Making a bootstrap see the offset charge of a loop of three Josephson junctions

Superconducting islands 1 and 2 and the ground, 0, are joined by the junctions 1–0 (area 0.75), 1–2 (two pairs at a time, flux phase π) and 2–0 (area 0.75). A junction of the default area, 1, has capacitance C and Josephson energy 2, in units of e²/2C. H = 4(n − g)ᵀc⁻¹(n − g) + V, where c is the capacitance matrix in units of C, nⱼ = −i ∂/∂φⱼ counts Cooper pairs, with no cut-off, the offset charges are g = (0.1, 0), and
  V = −1.5 cos φ₁ − 1.5 cos φ₂ + 2 cos(2φ₁ − 2φ₂).
Bound the ground energy E₀.

Bounds, including those on ε, are rounded outwards (lower ones down, upper ones up). Gaps and percentages come from the printed numbers.

Here c = [1.75, −1; −1, 1.75], so the charging energy at g = 0 is (112n₁² + 128n₁n₂ + 112n₂²)/33. With the offsets it is (2800n₁² + 3200n₁n₂ + 2800n₂² − 560n₁ − 320n₂ + 28)/825. With uⱼ = exp(iφⱼ), n − g has the same commutators as n, so squares alone can't prove more than the ground energy at g = 0. But charges are integers, which makes each of these products P nonnegative:
  n₁(n₁ − 1), n₂(n₂ − 1), (n₁ + n₂)(n₁ + n₂ − 1), (n₁ − n₂)(n₁ − n₂ − 1)

The bound that ignores the offset is min ε, where ε is the local energy of any exp F at g = 0. Take
  F = 0.35 cos φ₁ + 0.35 cos φ₂ − 0.14 cos(2φ₁ − 2φ₂)
  ∂₁F = −0.35 sin φ₁ + 0.28 sin(2φ₁ − 2φ₂)
  ∂₂F = −0.35 sin φ₂ − 0.28 sin(2φ₁ − 2φ₂)
  ε = (−21854 − 12875 cos φ₁ − 12875 cos φ₂ + 8575 cos 2φ₁ + 9800 cos(φ₁ + φ₂) − 9800 cos(φ₁ − φ₂) + 8575 cos 2φ₂ + 5880 cos(2φ₁ − φ₂) + 5880 cos(φ₁ − 2φ₂) + 15300 cos(2φ₁ − 2φ₂) − 5880 cos(3φ₁ − 2φ₂) − 5880 cos(2φ₁ − 3φ₂) + 4704 cos(4φ₁ − 4φ₂))/41250
A sum of squares proves ε ≥ −1.39, so E₀ ≥ −1.39. With more harmonics,
  F = 0.35 cos φ₁ + 0.35 cos φ₂ − 0.01 cos 2φ₁ − 0.01 cos(φ₁ + φ₂) − 0.03 cos(φ₁ − φ₂) − 0.01 cos 2φ₂ − 0.14 cos(2φ₁ − 2φ₂)
  ε = (−21986 − 10495 cos φ₁ − 10495 cos φ₂ + 2639 cos 2φ₁ + 5328 cos(φ₁ + φ₂) − 14496 cos(φ₁ − φ₂) + 2639 cos 2φ₂ − 980 cos 3φ₁ − 1330 cos(2φ₁ + φ₂) + 5810 cos(2φ₁ − φ₂) − 1330 cos(φ₁ + 2φ₂) + 5810 cos(φ₁ − 2φ₂) − 980 cos 3φ₂ + 28 cos 4φ₁ + 44 cos(3φ₁ + φ₂) + 36 cos(3φ₁ − φ₂) + 54 cos(2φ₁ + 2φ₂) + 15322 cos(2φ₁ − 2φ₂) + 44 cos(φ₁ + 3φ₂) + 36 cos(φ₁ − 3φ₂) + 28 cos 4φ₂ − 5880 cos(3φ₁ − 2φ₂) − 5880 cos(2φ₁ − 3φ₂) + 336 cos(4φ₁ − 2φ₂) + 1008 cos(3φ₁ − 3φ₂) + 336 cos(2φ₁ − 4φ₂) + 4704 cos(4φ₁ − 4φ₂))/41250
Now ε ≥ −1.16, so E₀ ≥ −1.16. On the charge states (−1, 0), (0, −1), (0, 0), (0, 1), (1, 0),
  H = [308/75, 0, −0.75, 0, 0; 0, 3148/825, −0.75, 0, 0; −0.75, −0.75, 28/825, −0.75, −0.75; 0, 0, −0.75, 3.04, 0; 0, 0, −0.75, 0, 756/275],
and the vector (0.16, 0.17, 1, 0.21, 0.23) gives E₀ ≤ −0.54.

Level L imposes ⟨O†O⟩ ≥ 0 on products of up to L of V's exponentials, or up to L − 1 and one charge, and ⟨O†PO⟩ ≥ 0 on products of up to L − 1. The duals are checked exactly. The gap is the distance to the best upper bound, relative to the shift E₀(g) − E₀(0) ≈ 0.0208.

L | free moments | lower bound without P | with P | gap | seconds
1 | 23 | −1.599 | −1.599 | 40 | 0.03
2 | 138 | −0.80999 | −0.79843 | 1.7 | 0.7

A trial state with all |nⱼ| ≤ 15 gives E₀ ≤ −0.763. At g = 0, the last bound without P and a similar trial state put E₀(0) in [−0.80999, −0.78441], so these bounds don't prove that the shift is positive. At level 2 the heaviest term with P is about 0.27 O†PO, with P = n₁(n₁ − 1) and O ≈ 1 − 0.2u₁⁻¹ + 0.1u₁²u₂⁻² + 0.1u₁⁻²u₂², rounded to tenths and without any smaller terms.

kept at level 2 (selected cases) | lower bound | part of the full gain
no P | −0.80999 | 0%
only ⟨P⟩ ≥ 0 | −0.80999 | 0%
only single islands' P | −0.80017 | 84.9%
only P = n₁(n₁ − 1) | −0.80028 | 84.0%
only P = n₂(n₂ − 1) | −0.80999 | 0%
only P = (n₁ + n₂)(n₁ + n₂ − 1) | −0.80248 | 65.0%
everything | −0.79843 | 100%

The last optimum without P has ⟨n⟩ = g, and its least ⟨P⟩ is ⟨n₁(n₁ − 1)⟩ = 0.052, so ⟨P⟩ ≥ 0 by itself doesn't exclude it.

As the first offset varies:

g₁ | E₀, from level 2 and a trial state
0 | [−0.810, −0.784]
0.2 | [−0.748, −0.704]
0.3 | [−0.666, −0.620]
0.4 | [−0.582, −0.536]